Two qubits with XY exchange, and one mode with transverse coupling

With Pauli matrices X, Y, Z and an untruncated oscillator a, in units of a's quantum,
H = X₁X₂ + Y₁Y₂ + a†a + 0.5X₁(a + a†).
Bound the ground energy E from below, by sums of squares and by constraints on the ground state's moments.

Bounds are rounded outwards (lower ones down, upper ones up). Gaps and percentages come from the printed numbers, unless stated otherwise.

H is real and commutes with X₁X₂ and Y₁Y₂(−1)^(a†a). A Ritz state with up to 6 quanta gives E ≤ −2.08834851, which is S ≈ 0.0883 below the uncoupled level at −2.000. Dropping the square A†A with A = 0.5X₁ + a leaves −0.25 + X₁X₂ + Y₁Y₂, so E ≥ −2.2500, a gap of 1.8 S.

Any other squares A†A may be dropped too, if what remains acts on the qubits alone. Letting A combine a, a† and qubit operators of the same symmetry gives −2.0923, closing 98% of that gap. Further terms in A, the best pair first, with the runners-up in brackets:
Y₁Y₂a and Y₁Y₂a†: −2.08855, 99.9% closed (in their place, the pair with Z₁Z₂a would reach about −2.08855 and that with X₁X₂a −2.09225).

Pruned and rounded, such a certificate is H = R + Σ Qᵢⱼvᵢ†vⱼ, with Q positive semidefinite and given by its lower triangle:
v = (X₁, iZ₁Y₂, a, a†, Y₁Y₂a),
Q = [0.521; 0.5, 0.515; 0.17, 0.079, 0.471; 0.159, 0.158, 0, 0.057; −0.079, −0.171, 0, 0, 0.472].
Expanding reproduces H's terms with oscillators, here up to adjoints:
X₁a: 0.17 + 0.159 + 0.171 = 0.5
a†a: 0.471 + 0.057 + 0.472 = 1
iZ₁Y₂a: −0.079 − 0.079 + 0.158 = 0
What remains is R = −1.093 + X₁X₂, whose lowest eigenvalue gives E ≥ −2.093. This short version closes 97% of the first gap.

Allowing every A that is linear in the oscillator is the same as minimizing ⟨H⟩ over moments of degree 2 with all ⟨A†A⟩ ≥ 0, and gives −2.08855. An eigenstate also has ⟨[H, O]⟩ = 0, which that optimum violates. Of the most violated cases, these four gain most, with shares from unrounded bounds:
[H, X₁a] = −0.5 − X₁a − 2iZ₁Y₂a has the mean 0.0018. Imposed alone, it closes under 1% of what is left.
[H, X₂a] = −0.5X₁X₂ − X₂a − 2iY₁Z₂a has the mean −0.0018. Imposed alone, it closes under 1% of what is left.
[H, iZ₁Y₂a] = 0.5Y₁Y₂ − 2X₁a − iZ₁Y₂a + Y₁Y₂a² + Y₁Y₂a†a has the mean −0.0018. Imposed alone, it closes under 1% of what is left.
[H, iY₁Z₂a] = −0.5Z₁Z₂ − 2X₂a − iY₁Z₂a − Z₁Z₂a² − Z₁Z₂a†a has the mean 0.0018. Imposed alone, it closes under 1% of what is left.
A ground state has ⟨O†[H, O]⟩ ≥ 0 as well, since O cannot lower its energy. One case limits the fourth moment:
O = a²: ⟨X₁a†²a + 2a†²a²⟩ ≤ 0.

In the table O runs over the products whose commutator fits the degree, and ⟨Oᵢ†[H, Oⱼ]⟩ is a positive matrix.
constraints | moments | lower bound | gap/S | time
degree 2: squares | 15 | −2.08855 | 0.0023 | 10 ms
and [H, O] | 15 | −2.08847 | 0.0014 | 10 ms
and O†[H, O] | 15 | −2.08847 | 0.0014 | 40 ms
degree 4: squares alone | 35 | −2.08855 | 0.0023 | 30 ms
and O†[H, O] for O = a² | 35 | −2.08834887 | 4.1e-6 | 30 ms
and [H, O] | 35 | −2.08834874 | 2.6e-6 | 30 ms
and O†[H, O] | 35 | −2.08834853* | 2.3e-7 | 80 ms
*Proved, but the solver was too inaccurate to tell whether these constraints give more.
Squares of degree 4 alone gain nothing, as their quartic terms cannot cancel. The solver's residuals are bounded with the ground state's ‖aᵏψ‖ ≤ 0.5ᵏ, which follows from taking those powers for O. Maximizing ⟨H⟩ under the last row's constraints gives E ≤ −2.0883485 with no trial state.

With ⟨H⟩ held below the Ritz bound, the sixth row encloses these moments of the equal mixture of ground states:
moment | first row's optimum (uncertified) | proved
⟨X₁X₂⟩ | −1.000 | [−1.0000, −0.9999]
⟨Y₁Y₂⟩ | −0.939 | [−0.9395, −0.9394]
⟨X₁a⟩ | −0.189 | [−0.1876, −0.1875]
⟨a²⟩ | 0.094 | [0.0937, 0.0938]
⟨a†a⟩ | 0.039 | [0.0386, 0.0387]